A local energy with a node for a hindered plane rotor

(a) A plane rotor has H = −d²/dθ² + V with V = (1/2) cos θ + (1/4) cos 3θ, on 2π-periodic functions and in units of its rotational constant. E₀ < E₁ < … are its levels among states odd in θ. Bound the excited level E₁.
(b) As in (a), with V = cos θ + (1/4) cos 3θ.
(c) As in (a), with V = 2 cos θ + (1/4) cos 3θ.

Bounds are rounded outwards (lower ones down, upper ones up). Gaps and percentages come from the rounded numbers as printed.

(a) Writing ψ = f(θ) sin θ turns H into −∇² + V on f, where ∇²f = f″ + 2f′ cot θ, with weight sin²θ, and V gains the constant 1. With c = cos θ ∈ [−1, 1] and the constant 1 included, V = c³ − c/4 + 1.

Let ξ = P exp(−∫W dθ) have one node in 0 < θ < π. States that vanish at ξ's node form a subspace of codimension one, on which Barta's argument works on each side, so E₁ ≥ inf U with U = Hξ/ξ = V + div W − W² + (2WP′ − ∇²P)/P and div W = W′ + 2W cot θ. W is chosen to cancel the pole, and primes mean d/dθ.

Take P = c + 1/16 and W = −(8/85) sin θ. Then
  2WP′ − ∇²P = −16c²/85 + 3c + 16/85 = (256/85 − 16c/85)(c + 1/16)
  V + div W − W² = c³ + 64c²/7225 − 181c/340 + 7161/7225
  U = c³ + 64c²/7225 − 49c/68 + 28921/7225
  U − 149/40 = c³ + 64c²/7225 − 49c/68 + 16063/57800 = (c + 1)[(c − 1/2)² + (64c/7225 + 297/14450)] + 1/136 ≥ 0
so E₁ ≥ 149/40 = 3.725.

Upper bound. The eigenvalues of H on any two-dimensional subspace, its Ritz values, lie above E₀ and E₁ in turn. Take φ = 1 and the orthogonal χ = c. Matrix elements are taken as (g, Hh) = ∫(g′h′ + Vgh). Averaging over the normalized measure, ⟨cⁿ⁺²⟩/⟨cⁿ⟩ = (n + 1)/(n + 4) and odd moments vanish, so ⟨c²⟩ = 1/4 and ⟨c⁴⟩ = 1/8. Then
  (φ, Hφ) = ⟨c³ − c/4 + 1⟩ = 1
  (φ, Hχ) = ⟨c⁴ − c²/4 + c⟩ = 1/8 − 1/16 = 1/16
  (χ, Hχ) = ⟨c⁵ − c³/4 + 1⟩ = 1
  ‖χ‖² = ⟨c²⟩ = 1/4
The Ritz values solve (E − 1)(E − 4) = 1/64, so E₀ ≤ 5/2 − √((3/2)² + 1/64) = 5/2 − √145/8 < 0.995 and E₁ ≤ 5/2 + √((3/2)² + 1/64) = 5/2 + √145/8 < 4.006.

So 3.725 ≤ E₁ ≤ 4.006, a gap of 9.4% of the spacing E₁ − E₀ (3.00). Numerically (uncertified) E₁ ≈ 3.9920. On the same scale the lower bound misses it by 8.9%, and the upper by 0.47%.

(b) With c = cos θ ∈ [−1, 1] and the constant 1 included, V = c³ + c/4 + 1.

Take P = c + 1/8 and W = −(4/21) sin θ. Then
  2WP′ − ∇²P = −8c²/21 + 3c + 8/21 = (64/21 − 8c/21)(c + 1/8)
  V + div W − W² = c³ + 16c²/441 − 9c/28 + 425/441
  U = c³ + 16c²/441 − 59c/84 + 1769/441
  U − 15/4 = c³ + 16c²/441 − 59c/84 + 461/1764 = (c + 1)[(c − 425/882)² + 5669/194481] ≥ 0
so E₁ ≥ 15/4 = 3.75.

Upper bound. Take φ = 1 and the orthogonal χ = c. Averaging over the normalized measure, ⟨cⁿ⁺²⟩/⟨cⁿ⟩ = (n + 1)/(n + 4) and odd moments vanish, so ⟨c²⟩ = 1/4 and ⟨c⁴⟩ = 1/8. Then
  (φ, Hφ) = ⟨c³ + c/4 + 1⟩ = 1
  (φ, Hχ) = ⟨c⁴ + c²/4 + c⟩ = 1/8 + 1/16 = 3/16
  (χ, Hχ) = ⟨c⁵ + c³/4 + 1⟩ = 1
  ‖χ‖² = ⟨c²⟩ = 1/4
The Ritz values solve (E − 1)(E − 4) = 9/64, so E₀ ≤ 5/2 − √((3/2)² + 9/64) = 5/2 − 3√17/8 < 0.954 and E₁ ≤ 5/2 + √((3/2)² + 9/64) = 5/2 + 3√17/8 < 4.047.

So 3.750 ≤ E₁ ≤ 4.047, a gap of 9.8% of the spacing E₁ − E₀ (3.04). Numerically (uncertified) E₁ ≈ 3.9961. On the same scale the lower bound misses it by 8.1%, and the upper by 1.7%.

(c) With c = cos θ ∈ [−1, 1] and the constant 1 included, V = c³ + 5c/4 + 1.

Take P = c + 1/4 and W = −(2/5) sin θ. Then
  2WP′ − ∇²P = −4c²/5 + 3c + 4/5 = (16/5 − 4c/5)(c + 1/4)
  V + div W − W² = c³ + 4c²/25 + c/20 + 21/25
  U = c³ + 4c²/25 − 3c/4 + 101/25
  U − 1913/500 = c³ + 4c²/25 − 3c/4 + 107/500 = (c − 9/20)²(c + 83/80) + (9/400)(c − 5/12)² ≥ 0
so E₁ ≥ 1913/500 > 3.82.

Upper bound. Take φ = 1 and the orthogonal χ = c. Averaging over the normalized measure, ⟨cⁿ⁺²⟩/⟨cⁿ⟩ = (n + 1)/(n + 4) and odd moments vanish, so ⟨c²⟩ = 1/4 and ⟨c⁴⟩ = 1/8. Then
  (φ, Hφ) = ⟨c³ + 5c/4 + 1⟩ = 1
  (φ, Hχ) = ⟨c⁴ + 5c²/4 + c⟩ = 1/8 + 5/16 = 7/16
  (χ, Hχ) = ⟨c⁵ + 5c³/4 + 1⟩ = 1
  ‖χ‖² = ⟨c²⟩ = 1/4
The Ritz values solve (E − 1)(E − 4) = 49/64, so E₀ ≤ 5/2 − √((3/2)² + 49/64) = 5/2 − √193/8 < 0.77 and E₁ ≤ 5/2 + √((3/2)² + 49/64) = 5/2 + √193/8 < 4.24.

So 3.82 ≤ E₁ ≤ 4.24, a gap of 13% of the spacing E₁ − E₀ (3.29). Numerically (uncertified) E₁ ≈ 4.046. On the same scale the lower bound misses it by 6.9%, and the upper by 5.9%.